Lower bounds from smaller clusters, for charges (+2, +2, −1, −1, −1) of masses (10, 10, 1, 1, 1)

Five point charges move in continuous three-dimensional space, with H = Σ pᵢ²/2mᵢ + Σᵢ<ⱼ qᵢqⱼ/rᵢⱼ and ħ = 1. Particles 1 to 5 have charges +2, +2, −1, −1, −1 and masses 10, 10, 1, 1, 1. E is the bottom of the spectrum, at zero total momentum. No exclusion principle is imposed, as if identical particles were bosons or all had different internal states. Labels such as 13 name groups of particles. Bound E by splitting H.

Bounds are rounded outwards (lower ones down, upper ones up). Gaps, and percentages of them, come from the printed numbers.

If H is split into pieces, E is at least the sum of their ground energies. An attraction −g/r with kinetic energy νk²/2, where the momentum k is conjugate to the separation, has the ground energy −g²/(2ν). An isolated pair has ν = 1/mᵢ + 1/mⱼ:
attracting pairs | g | ν | energy alone
13, 14, 15, 23, 24, 25 | 2 | 1.1 | −20/11

Drop the repulsions (12, 34, 35, 45) and divide each particle's kinetic energy equally among its attractions. Rounded down, the pairs get ν₁₃ = ν₁₄ = ν₁₅ = ν₂₃ = ν₂₄ = ν₂₅ = 8/15, so E ≥ −½[6 × 4/(8/15)] = −22.500. Tuning the shares was found to gain under 1%.

At zero total momentum p₁ can be eliminated, and any combination Σcₙpₙ with cⱼ − cᵢ = 1 (and c₁ = 0) is conjugate to the separation of i and j. A semidefinite program picks
k₁₃ = 0.224p₂ + p₃ + 0.133p₄ + 0.133p₅, ν₁₃ = 0.664
k₁₄ = 0.224p₂ + 0.133p₃ + p₄ + 0.133p₅, ν₁₄ = 0.664
k₁₅ = 0.224p₂ + 0.133p₃ + 0.133p₄ + p₅, ν₁₅ = 0.664
k₂₃ = −0.224p₂ + 0.776p₃ − 0.091p₄ − 0.091p₅, ν₂₃ = 0.664
k₂₄ = −0.224p₂ − 0.091p₃ + 0.776p₄ − 0.091p₅, ν₂₄ = 0.664
k₂₅ = −0.224p₂ − 0.091p₃ − 0.091p₄ + 0.776p₅, ν₂₅ = 0.664
To three decimals, Σνk² is 0.2p₂² + 1.098p₃² + 1.098p₄² + 1.098p₅² + 0.2p₂·p₃ + 0.2p₂·p₄ + 0.2p₂·p₅ + 0.2p₃·p₄ + 0.2p₃·p₅ + 0.2p₄·p₅, and twice the kinetic energy is 0.2p₂² + 1.1p₃² + 1.1p₄² + 1.1p₅² + 0.2p₂·p₃ + 0.2p₂·p₄ + 0.2p₂·p₅ + 0.2p₃·p₄ + 0.2p₃·p₅ + 0.2p₄·p₅. Unrounded, the latter minus the former is positive semidefinite. So E ≥ −½[6 × 4/0.664] ≥ −18.073.

A triple can also keep part of a repulsion. Each takes a positive part of the kinetic form, which fixes its three ν (rounded here, with their shares of the isolated values; the rest of each is spent in triples that lack that pair). Its energy is at least inf (hφ)/φ for its Hamiltonian h and any φ > 0 (Barta). Here log φ is a polynomial of 255 terms in compactified distances, and Bernstein expansions verify the infimum. With optimized shares:
134 (and likewise 135, 145, 234, 235, 245): potential −0.44/r₁₃ − 0.44/r₁₄ + 0.5/r₃₄, with ν₁₃ = 0.1782 (16%), ν₁₄ = 0.1782 (16%), ν₃₄ = 0.0404 (2.0%). Its pair 13 alone would have −0.5432, and the triple is above −0.5488.
123 (and likewise 124, 125): potential −1.12/r₁₃ − 1.12/r₂₃ + (4/3)/r₁₂, with ν₁₃ = 0.5942 (54%), ν₂₃ = 0.5942 (54%), ν₁₂ < 0.0001. Its pair 13 alone would have −1.056, and the triple is above −1.0999.
So E ≥ −6 × 0.5488 − 3 × 1.0999 ≥ −6.593.

From above, 300 correlated Gaussians give E ≤ −4.900, in ball arithmetic. Relative to that energy:
pieces | E ≥ | gap | seconds
pairs, equal shares | −22.500 | 359% | –
pairs, mixed momenta | −18.073 | 269% | 0.03
triples | −6.593 | 35% | 63
Thus −6.593 ≤ E ≤ −4.900, from the row for triples. Triples close 87% of the gap that pairs leave.

The rest is uncertified. The triples' own trial energies add up to −6.502, so up to about 5.4% of their gap comes from bounding them, and the rest from the splitting. With the repulsions dropped, the best triples would give about −17.3. In the Gaussian state the repulsion is 3.24 (12) and 2.66 (34, 35, 45), or 45% of the pairs' gap of 13.173. Each triple's mean in that state exceeds its bound. The last column is the loss, relative to |E|, of the best splitting without that triple and its copies.
triple | mean | excess, over all copies | loss without it
134 (×6) | −0.3245 | 1.3458 | 39%
123 (×3) | −0.9846 | 0.3459 | 127%

The relaxations' optimal ⟨1/r⟩, beside the Gaussian state's:
pairs | coupling | pairs' optimum | triples' optimum | Gaussians
12 | +4 | dropped | 0.69 | 0.810
13, 14, 15, 23, 24, 25 | −2 | 3.01 | 1.4 | 1.31
34, 35, 45 | +1 | dropped | 0.25 | 0.885